Landau levels with both Rashba and Dresselhaus coupling

An electron in the continuum plane has H = ½π² + 0.6(σ_xπ_y − σ_yπ_x) + 0.1(σ_xπ_x − σ_yπ_y) − 0.125σ_z, with π = p + 0.25(−y, x) for a field B = 0.5, Pauli matrices σ and ħ = m = e = 1. With n the Landau index, the parity (−1)ⁿσ_z is conserved. Enclose E, the lowest Landau level of parity −1.

Bounds, including intermediate ones, are rounded outwards (lower ones down, upper ones up). Relative gaps and percentages come from the printed numbers.

The state (n, σ_z) has energy ½(n + ½) − 0.125σ_z. The Rashba term joins (n, ↑) to (n + 1, ↓), with the squared element 2·0.5·0.6²(n + 1) = 0.36(n + 1). The Dresselhaus term joins (n, ↓) to (n + 1, ↑), with 0.01(n + 1). The sector is a chain with energies aᵢ and bonds bᵢ from i to i + 1:
i | n, spin | aᵢ | bᵢ²
0 | 0, ↓ | 0.375 | 0.01
1 | 1, ↑ | 0.625 | 0.72
2 | 2, ↓ | 1.375 | 0.03
3 | 3, ↑ | 1.625 | 1.44
4 | 4, ↓ | 2.375 | 0.05
5 | 5, ↑ | 2.625 | 2.16
6 | 6, ↓ | 3.375 | 0.07
7 | 7, ↑ | 3.625 | 2.88
8 | 8, ↓ | 4.375 | 0.09
9 | 9, ↑ | 4.625 | 3.6

Completing the square on the lowering operator leaves 0.25 − 0.125 − 0.72 = −0.595 for ↑ and 0.25 + 0.125 − 0.02 = 0.355 for ↓, so H ≥ −0.595.

Cutting the chain gives upper bounds. For lower bounds, Cauchy–Schwarz trades each bond b of the tail for shifts −w and −b²/w of its two sites. If the tail then stays above ε, there are at most as many levels below ε as negative pivots dᵢ = aᵢ − ε − bᵢ²/dᵢ₊₁.

Keep 4 sites, with w alternating between 0.72 and 0.027 from b₃ on. Site 4 becomes 2.375 − 0.027 − 1.44/0.72 ≥ 0.3480, and site 5 becomes 2.625 − 0.72 − 0.05/0.027 ≥ 0.0531. Every two sites these rise by 0 and 0.26. At ε = 0.0409:
  d₃ = 1.5841 − 0.72 ≈ 0.8641
  d₂ = 1.3341 − 0.03/0.8641 ≈ 1.2993818
  d₁ = 0.5841 − 0.72/1.2993818 ≈ 0.0299903
  d₀ = 0.3341 − 0.01/0.0299903 ≈ 0.00066
With no negative pivots, E ≥ 0.0409. The plain cut at ε = 0.0454 has
  d₃ = 1.5796
  d₂ = 1.3296 − 0.03/1.5796 ≈ 1.310608
  d₁ = 0.5796 − 0.72/1.310608 ≈ 0.030237
  d₀ = 0.3296 − 0.01/0.030237 ≈ −0.0011
With one negative pivot, E ≤ 0.0454.

Keep 8 sites, with w alternating between 0.72 and 0.024 from b₇ on. Site 8 becomes 4.375 − 0.024 − 2.88/0.72 ≥ 0.351000000, and site 9 becomes 4.625 − 0.72 − 0.09/0.024 ≥ 0.155000000. Every two sites these rise by 0 and 0.17. At ε = 0.041903629:
  d₇ = 3.583096371 − 0.72 ≈ 2.8630964
  d₆ = 3.333096371 − 0.07/2.8630964 ≈ 3.308647316
  d₅ = 2.583096371 − 2.16/3.308647316 ≈ 1.930261604
  d₄ = 2.333096371 − 0.05/1.930261604 ≈ 2.30719314633
  d₃ = 1.583096371 − 1.44/2.30719314633 ≈ 0.95896136857
  d₂ = 1.333096371 − 0.03/0.95896136857 ≈ 1.301812524765
  d₁ = 0.583096371 − 0.72/1.301812524765 ≈ 0.030021341913
  d₀ = 0.333096371 − 0.01/0.030021341913 ≈ 0.0000000015
With no negative pivots, E ≥ 0.041903629. The plain cut at ε = 0.041903661 has
  d₇ = 3.583096339
  d₆ = 3.333096339 − 0.07/3.583 ≈ 3.31356
  d₅ = 2.583096339 − 2.16/3.31356 ≈ 1.93123
  d₄ = 2.333096339 − 0.05/1.93123 ≈ 2.3072061
  d₃ = 1.583096339 − 1.44/2.3072061 ≈ 0.95896484
  d₂ = 1.333096339 − 0.03/0.95896484 ≈ 1.301812606
  d₁ = 0.583096339 − 0.72/1.301812606 ≈ 0.03002134443
  d₀ = 0.333096339 − 0.01/0.03002134443 ≈ −0.0000000026
With one negative pivot, E ≤ 0.041903661.

In exact arithmetic, with gaps relative to the cyclotron energy 0.5:
sites | first w | lower | upper | relative gap | seconds
1 | 0.5 | −0.13 | 0.38 | 1.0 | 0.02
2 | 0.72 | −0.12 | 0.34 | 0.92 | 0.03
3 | 0.035 | 0.0408 | 0.0506 | 0.020 | 0.03
4 | 0.72 | 0.0409 | 0.0454 | 0.0090 | 0.03
5 | 0.027 | 0.041900 | 0.041966 | 1.3e-4 | 0.03
6 | 0.72 | 0.041901 | 0.041920 | 3.8e-5 | 0.04
8 | 0.72 | 0.041903629 | 0.041903661 | 6.4e-8 | 0.04

The eigenstate's weights on sites 0 to 7 are about 0.0588, 0.6525, 0.2772, 0.0090, 0.0024, 3.3e-5, 6.5e-6 and 5.3e-8 (uncertified). They give ⟨σ_z⟩ ≈ 0.323. Second-order perturbation theory from site 0 gives 0.375 − 0.01/0.25 ≈ 0.335, which is above the best upper bound by 59% of 0.5.

The first three levels of each parity:
parity | level | lower | upper
+1 | 1 | −0.21339 | −0.21338
+1 | 2 | 0.37524 | 0.37525
+1 | 3 | 1.08540 | 1.08541
−1 | 1 | 0.04190 | 0.04191
−1 | 2 | 0.39318 | 0.39319
−1 | 3 | 0.72447 | 0.72448
The ground level has parity +1, and the first gap lies between 0.25528 and 0.25530, against 0.25 without spin–orbit coupling.